Charge transfer with six strictly correlated electrons on 9 sites of a kagome lattice

A finite lattice model has six electrons, at most two per site. Along two unit vectors at 60°, the sites are A (1,0), B (0,1), C (1,1), D (2,1), E (3,1), F (1,2), G (0,3), H (1,3), J (1,4):

   A
  B C D E
     F
    G H
       J

The gate-screened pair energy 100(1/r − 1/√(r² + 36)) is rounded to w = 84, 42, 34, 23, 18, 13, 11 at squared distances r² = 1, 3, 4, 7, 9, 13, 16. A pair on one site has w = 170. For 0 ≤ x ≤ 1 the mean occupations are ρ = A 0.9, B 0.9, C 1, D 0.4, E 0.5, F 0.3, G x, H 0.6, J 1.4 − x. A plan is a mixture of configurations (lists of occupied sites) with these means, and V(x) is the least mean repulsion of any plan.

The pair energies are
    A   B   C   D   E   F   G   H   J
A 170  84  84  42  23  34  23  18  11
B     170  84  34  18  42  34  23  13
C         170  84  34  84  42  34  18
D             170  84  84  34  42  23
E                 170  42  23  34  23
F                     170  84  84  34
G                         170  84  42
H                             170  84
J                                 170

Lower bounds. For a potential u on the sites, let c be the least of repulsion minus summed u over the 1554 configurations. Averaging over a plan gives V(x) ≥ c + Σ u_i ρ_i(x), a line of slope u_G − u_J. Each u below is optimal at the stated x, and a configuration that attains c is in brackets.
1. At x = 0, u = (84, 91, 175, 93, 0, 115, 46, 75, 109) has c = 678 − 627 = 51 (ABCDHJ) and Σuρ = 601.8 − 63x, so V ≥ 652.8 − 63x.
2. At x = 1, u = (96, 112, 227, 104, 0, 165, 85, 103, 9) has c = 746 − 727 = 19 (ABCDGH) and Σuρ = 579.7 + 76x, so V ≥ 598.7 + 76x.
3. Lines 1 and 2 cross at x ≈ 0.39, where u = (85, 101, 177, 93, 0, 146, 78, 107, 110) has c = 678 − 673 = 5 (ABCDHJ) and Σuρ = 643.6 − 32x, so V ≥ 648.6 − 32x.
4. Lines 1 and 3 cross at x ≈ 0.14, where u = (84, 91, 175, 93, 0, 136, 67, 96, 109) has c = 678 − 648 = 30 (ABCDHJ) and Σuρ = 620.7 − 42x, so V ≥ 650.7 − 42x.
5. Lines 2 and 3 cross at x ≈ 0.46, where u = (85, 101, 205, 93, 0, 146, 74, 103, 17) has c = 678 − 604 = 74 (ABCDHJ) and Σuρ = 539 + 57x, so V ≥ 613 + 57x.
6. Lines 3 and 4 cross at x = 0.21, where u = (84, 100, 176, 93, 0, 145, 76, 105, 109) has c = 678 − 667 = 11 (ABCDHJ) and Σuρ = 637.9 − 33x, so V ≥ 648.9 − 33x.
7. Lines 2 and 5 cross at x ≈ 0.75, where u = (88, 104, 219, 104, 0, 157, 77, 103, 9) has c = 746 − 695 = 51 (ABCDGH) and Σuρ = 554.9 + 68x, so V ≥ 605.9 + 68x.
8. Lines 5 and 7 cross at x ≈ 0.65, where u = (88, 104, 211, 96, 0, 149, 77, 103, 17) has c = 652 − 593 = 59 (ABCDGJ) and Σuρ = 552.5 + 60x, so V ≥ 611.5 + 60x.

Upper bounds. At both ends, and wherever the highest line changes, a plan attains it:
x = 0: 0.3 ABCDHJ + 0.3 ABCEHJ + 0.1 ABCDJJ + 0.1 ABCFJJ + 0.1 ACEFJJ + 0.1 BCEFJJ costs 0.3·678 + 0.3·585 + 0.1·712 + 0.1·734 + 0.1·643 + 0.1·650 = 652.8.
Lines 1 and 4, x = 2.1/21 = 0.1: 0.4 ABCDHJ + 0.2 ABCEHJ + 0.1 ABCEGJ + 0.1 ABCFJJ + 0.1 ACEFJJ + 0.1 BCEFJJ costs 0.4·678 + 0.2·585 + 0.1·556 + 0.1·734 + 0.1·643 + 0.1·650 = 646.5.
Lines 4 and 6, x = 1.8/9 = 0.2: 0.4 ABCDHJ + 0.2 ABCEHJ + 0.1 ABCEGJ + 0.1 ABCFJJ + 0.1 ACEFGJ + 0.1 BCEFJJ costs 0.4·678 + 0.2·585 + 0.1·556 + 0.1·734 + 0.1·601 + 0.1·650 = 642.3.
Lines 6 and 3, x = 0.3: 0.4 ABCDHJ + 0.2 ABCEHJ + 0.1 ABCEGJ + 0.1 ABCFJJ + 0.1 ACEFGJ + 0.1 BCEFGJ costs 0.4·678 + 0.2·585 + 0.1·556 + 0.1·734 + 0.1·601 + 0.1·617 = 639.
Lines 3 and 5, x = 35.6/89 = 0.4: 0.4 ABCDHJ + 0.2 ABCEGJ + 0.1 ABCEHJ + 0.1 ABCFHJ + 0.1 ACEFGJ + 0.1 BCEFGJ costs 0.4·678 + 0.2·556 + 0.1·585 + 0.1·731 + 0.1·601 + 0.1·617 = 635.8.
Lines 5 and 8, x = 1.5/3 = 0.5: 0.4 ABCDHJ + 0.2 ABCEGJ + 0.1 ABCEGH + 0.1 ABCFHJ + 0.1 ACEFGJ + 0.1 BCEFGJ costs 0.4·678 + 0.2·556 + 0.1·642 + 0.1·731 + 0.1·601 + 0.1·617 = 641.5.
Lines 8 and 7, x = 5.6/8 = 0.7: 0.3 ABCEGH + 0.2 ABCDGJ + 0.2 ABCDHJ + 0.1 ABCFHJ + 0.1 ACEFGJ + 0.1 BCEFGJ costs 0.3·642 + 0.2·652 + 0.2·678 + 0.1·731 + 0.1·601 + 0.1·617 = 653.5.
Lines 7 and 2, x = 7.2/8 = 0.9: 0.3 ABCEGH + 0.2 ABCDGH + 0.2 ABCDGJ + 0.1 ABCFHJ + 0.1 ACEFGJ + 0.1 BCEFGJ costs 0.3·642 + 0.2·746 + 0.2·652 + 0.1·731 + 0.1·601 + 0.1·617 = 667.1.
x = 1: 0.3 ABCDGH + 0.3 ABCEGH + 0.1 ABCDGJ + 0.1 ABCFGJ + 0.1 ACEFGJ + 0.1 BCEFGJ costs 0.3·746 + 0.3·642 + 0.1·652 + 0.1·713 + 0.1·601 + 0.1·617 = 674.7.
Mixing neighbouring plans attains it in between, so V is exact throughout. Its greatest sag below its end-to-end chord is 25.76, and relative to that the largest gap was 31% with 2 lines, 21% with 3 or 4, 4.6% with 5 or 6 and 1.7% with 7.

At a kink two potentials are optimal, so their difference stops a combination of counts n from fluctuating:
x | slope | in every optimal plan
0.1 | −63 → −42 | n(FGH) = 1
0.2 | −42 → −33 | 9n(BFGH) + n(C) = 19
0.3 | −33 → −32 | n(GH) − n(DE) = 0
0.4 | −32 → 57 | 28n(C) − 4n(GH) − 93n(J) = −69, and also n(J) = 1
0.5 | 57 → 60 | n(C) − n(EHJ) = −1
0.7 | 60 → 68 | n(CDF) − n(J) = 1
0.9 | 68 → 76 | n(DEHJ) = 2
For any bias b between −32 and 57, V(x) − bx is least at x = 0.4.